A waveguide of width 2 with two bulges

x | 0 | 4 | 5 | 11 | 12 | 18 | 24
ceiling | 2 | 4 | 3 | 2 | 2 | 3 | 2
floor | 0 | 0 | 0 | 0 | 0 | 0 | 0

Two hard walls run straight between these heights, and level beyond them. Bound the eigenvalues λₙ of −∇² below the continuum.

Bounds are rounded outwards (lower ones down, upper ones up), and all levels with the potential V are rounded down. Gaps and percentages come from the printed numbers.

The continuum's edge is π²/4 = 2.467401. A cross-section of width w costs at least V = π²/w², so the lowest level of −f″ + Vf is a lower bound. Trial states f(x) times the local transverse ground state instead see W = V + (π²(a² + ab + b²)/3 + (a − b)²/4)/w², where a and b are the floor's and ceiling's slopes. So every level of −f″ + Wf is an upper bound (Born–Huang).

x | w | a, b | Ww²
0 to 4 | 2 to 4 | 0, 1/2 | 13π²/12 + 1/16 = 10.75
4 to 5 | 4 to 3 | 0, −1 | 4π²/3 + 1/4 = 13.41
5 to 11 | 3 to 2 | 0, −1/6 | 109π²/108 + 1/144 = 9.968
11 to 12 | 2 | 0, 0 | π² = 9.870
12 to 18 | 2 to 3 | 0, 1/6 | 109π²/108 + 1/144 = 9.968
18 to 24 | 3 to 2 | 0, −1/6 | 109π²/108 + 1/144 = 9.968

At the energy edge − κ², the solution that decays on the left starts with f′/f = κ. By Sturm, a level lies lower exactly if f has a node or ends with f′/f < −κ. In unit steps, integrate with each step's least V at κ = 1.3, and with its largest W at κ = 1. The integration carries unrounded values.

to x | w there | least V | f′/f | largest W | f′/f
1 | 5/2 | 1.579 | 0.952 | 2.689 | 1.093
2 | 3 | 1.097 | 0.667 | 1.721 | 0.660
3 | 7/2 | 0.806 | 0.418 | 1.195 | 0.208
4 | 4 | 0.617 | 0.172 | 0.878 | −0.422
5 | 3 | 0.617 | 0.002 | 1.490 | −0.688
6 | 17/6 | 1.097 | 0.291 | 1.242 | −3.652
7 | 8/3 | 1.229 | 0.546 | 1.402 | node
8 | 5/2 | 1.388 | 0.725 | 1.595 | –
9 | 7/3 | 1.579 | 0.865 | 1.831 | –
10 | 13/6 | 1.813 | 0.996 | 2.123 | –
11 | 2 | 2.102 | 1.135 | 2.492 | –
12 | 2 | 2.467 | 1.287 | 2.467 | –
13 | 13/6 | 2.102 | 1.164 | 2.492 | –
14 | 7/3 | 1.813 | 1.036 | 2.123 | –
15 | 5/2 | 1.579 | 0.917 | 1.831 | –
16 | 8/3 | 1.388 | 0.808 | 1.595 | –
17 | 17/6 | 1.229 | 0.705 | 1.402 | –
18 | 3 | 1.097 | 0.607 | 1.242 | –
19 | 17/6 | 1.097 | 0.578 | 1.242 | –
20 | 8/3 | 1.229 | 0.646 | 1.402 | –
21 | 5/2 | 1.388 | 0.751 | 1.595 | –
22 | 7/3 | 1.579 | 0.870 | 1.831 | –
23 | 13/6 | 1.813 | 0.997 | 2.123 | –
24 | 2 | 2.102 | 1.135 | 2.492 | –

The first ends above −1.3 with no node, so no level is below 0.7774. The second has a node, so λ₁ ≤ 1.468. These and finer steps give these levels, where with V only the first is a bound:

step | levels with V | with W
1 | 0.9384, 1.313, 1.499, 1.709, 1.877, 2.047, 2.276, 2.4006 | 1.380, 1.482, 1.807, 1.926, 2.278, 2.323
1/4 | 1.022, 1.362, 1.590, 1.779, 1.987, 2.126, 2.3729, 2.46552 | 1.219, 1.414, 1.704, 1.845, 2.153, 2.207, 2.46394
1/32 | 1.052, 1.378, 1.618, 1.800, 2.023, 2.151, 2.4010 | 1.180, 1.396, 1.675, 1.822, 2.113, 2.179, 2.4418

Cutting off a lead 1.5 widths down with a Robin wall of coefficient κ leaves a tail that costs at least its threshold minus κ². So λₙ is at least the smaller of that and the cut region's n-th level, which finite elements bound by Lehmann–Goerisch. The same functions, with tails that decay at the rate κ, give upper bounds. Binding is the edge minus the upper bound.

n | κ | lower | upper | binding/edge | gap/binding
1 | 1.159 | 1.12185 | 1.12186 | 54.5% | 0.00074%
2 | 1.037 | 1.39080 | 1.39081 | 43.6% | 0.00093%
3 | 0.9006 | 1.65609 | 1.65610 | 32.9% | 0.0012%
4 | 0.8062 | 1.81719 | 1.81720 | 26.4% | 0.0015%
5 | 0.6267 | 2.07447 | 2.07448 | 15.9% | 0.0025%
6 | 0.5464 | 2.16874 | 2.16876 | 12.1% | 0.0067%
7 | 0.2203 | 2.41883 | 2.41884 | 1.97% | 0.021%

Neumann cuts at x = 0 and 24 leave level 8 at or above 2.504, so exactly seven levels lie below the edge. Of the binding energies of the first seven, in steps of 1/32, V gives 105%, 101%, 105%, 103%, 113%, 106% and 137%, and W gives 96%, 100%, 98%, 99%, 90%, 97% and 53%.